Three bosons in a triple well, in one dimension

Three bosons (ħ = m = 1) move in the continuum on the whole line, in the potential v(x) = −7 exp(−(x + 2.5)²/0.5625) − 6.5 exp(−(x − 0.5)²/0.5625) − 6 exp(−(x − 2.5)²/0.5625). They have the Gaussian repulsion w(r) = 2 exp(−r²). E is the lowest level, and E′ the second level.

Bounds, including those on v, orbital energies and Onsager's cost, are rounded outwards (lower ones down, upper ones up). Gaps and the percentage recovered come from the printed numbers.

Cutting the line at ±6 with Neumann conditions can only lower E, and v ≥ −0.001 outside. With one, two or three particles out there, their repulsion dropped and the rest bounded as below, the energy is at least −9.358 − 0.001 = −9.359, −4.842 − 2 × 0.001 = −4.844 or −3 × 0.001 = −0.003. So a lower bound for |x| < 6 holds on the whole line, up to −9.359.

Inside the cuts, orbitals 1 to 5 have energies of at least −4.842, −4.521, −4.045, −1.559, −1.325. Dropping w gives E ≥ −3 × 4.842 = −14.526.

Onsager: w is positive definite, so the three particles with countercharges 1.1, 0.9 and 0.7 at −2.5, 0.5 and 2.5 have energy ≥ 0, self-terms included. In place of their repulsion, v gains 1.1w(|x + 2.5|) + 0.9w(|x − 0.5|) + 0.7w(|x − 2.5|), at a cost of ½(3 + 1.1² + 0.9² + 0.7²)w(0) + 0.63w(2) + 0.99w(3) + 0.77w(5) ≤ 5.534. The new levels inside the cuts give E ≥ −3 × 2.963 − 5.534 = −14.423, recovering 8% of w's effect (about 1.22).

A preliminary trial state gives E ≤ −13.3. Bazley's inequality w ≥ P[P(w + c)⁻¹P]⁻¹P − c holds for any projection P and shift c > 0. If P keeps the orbital products with energy under the cutoff −13.3 + 3c, all others stay at or above −13.3, and a finite matrix gives the bound. Projected singly, the pairs in the orbitals (1,1,1), even or odd under exchange, would trade means for harmonic means:
pair | number | ⟨w⟩ | 1/⟨1/(w + 0.7)⟩ − 0.7
(1,1) even | 3 | 1.606 | 1.486
First order is about −14.526 + 3 × 1.606 ≈ −9.708. The cutoff −11.2 keeps eleven states and gives −13.336. The best trial state's main configurations in the first eight orbitals have these uncertified weights.
orbitals | energy | in that matrix's lowest state | in the best trial state
(1,2,3) | −4.842 − 4.521 − 4.045 = −13.408 | 0.6162 | 0.6149
(1,2,2) | −4.842 − 2 × 4.521 = −13.884 | 0.2969 | 0.2952
(1,3,3) | −4.842 − 2 × 4.045 = −12.932 | 0.0854 | 0.0830
(1,2,4) | −4.842 − 4.521 − 1.559 = −10.922 | left out | 0.0037
(1,1,3) | −2 × 4.842 − 4.045 = −13.729 | 0.0007 | 0.0007
(1,3,4) | −4.842 − 4.045 − 1.559 = −10.446 | left out | 0.0006
(1,2,5) | −4.842 − 4.521 − 1.325 = −10.688 | left out | 0.0005
all others | – | 0.0008 | 0.0014

Rayleigh–Ritz with walls at ±6 gives upper bounds, and gaps are relative to w's effect, 1.22.
c | cutoff | Neumann states | lower | upper | gap | time
0.7 | −11.2 | 11 | −13.336 | −13.285 | 4.2% | 30 ms
1.5 | −8.8 | 34 | −13.3107 | −13.3034 | 0.60% | 30 ms
3 | −4.3 | 135 | −13.30627 | −13.30572 | 0.045% | 40 ms
7 | 7.7 | 955 | −13.305889 | −13.305878 | 0.00090% | 0.35 s
With fewer states, Neumann cuts at ±3 give −14.667 inside but only −14.800 outside, and walls there give −11.664. Neumann cuts at ±4 give −13.320 inside and −9.492 outside, and walls there give −13.293. Altogether −13.305889 ≤ E ≤ −13.305878.

The same method encloses the other states.
state | bound without w (inside the cuts) | main orbitals and weight | lower | upper | minus E
second level | −14.205 | (1,1,2), 99% | −12.616883 | −12.616845 | [0.688995, 0.689044]
third level | −13.884 | (1,2,2), 69% | −12.232264 | −12.232237 | [1.073614, 1.073652]

Other repulsions give:
w | E | E′ − E
0.2 exp(−r²) | [−14.05190, −14.05187] | [0.01855, 0.01861]
0.5 exp(−r²) | [−13.80140, −13.80133] | [0.21127, 0.21138]
exp(−r²) | [−13.43773, −13.43768] | [0.03684, 0.03707]
3 exp(−r²) | [−13.22563, −13.22544] | [1.37382, 1.37437]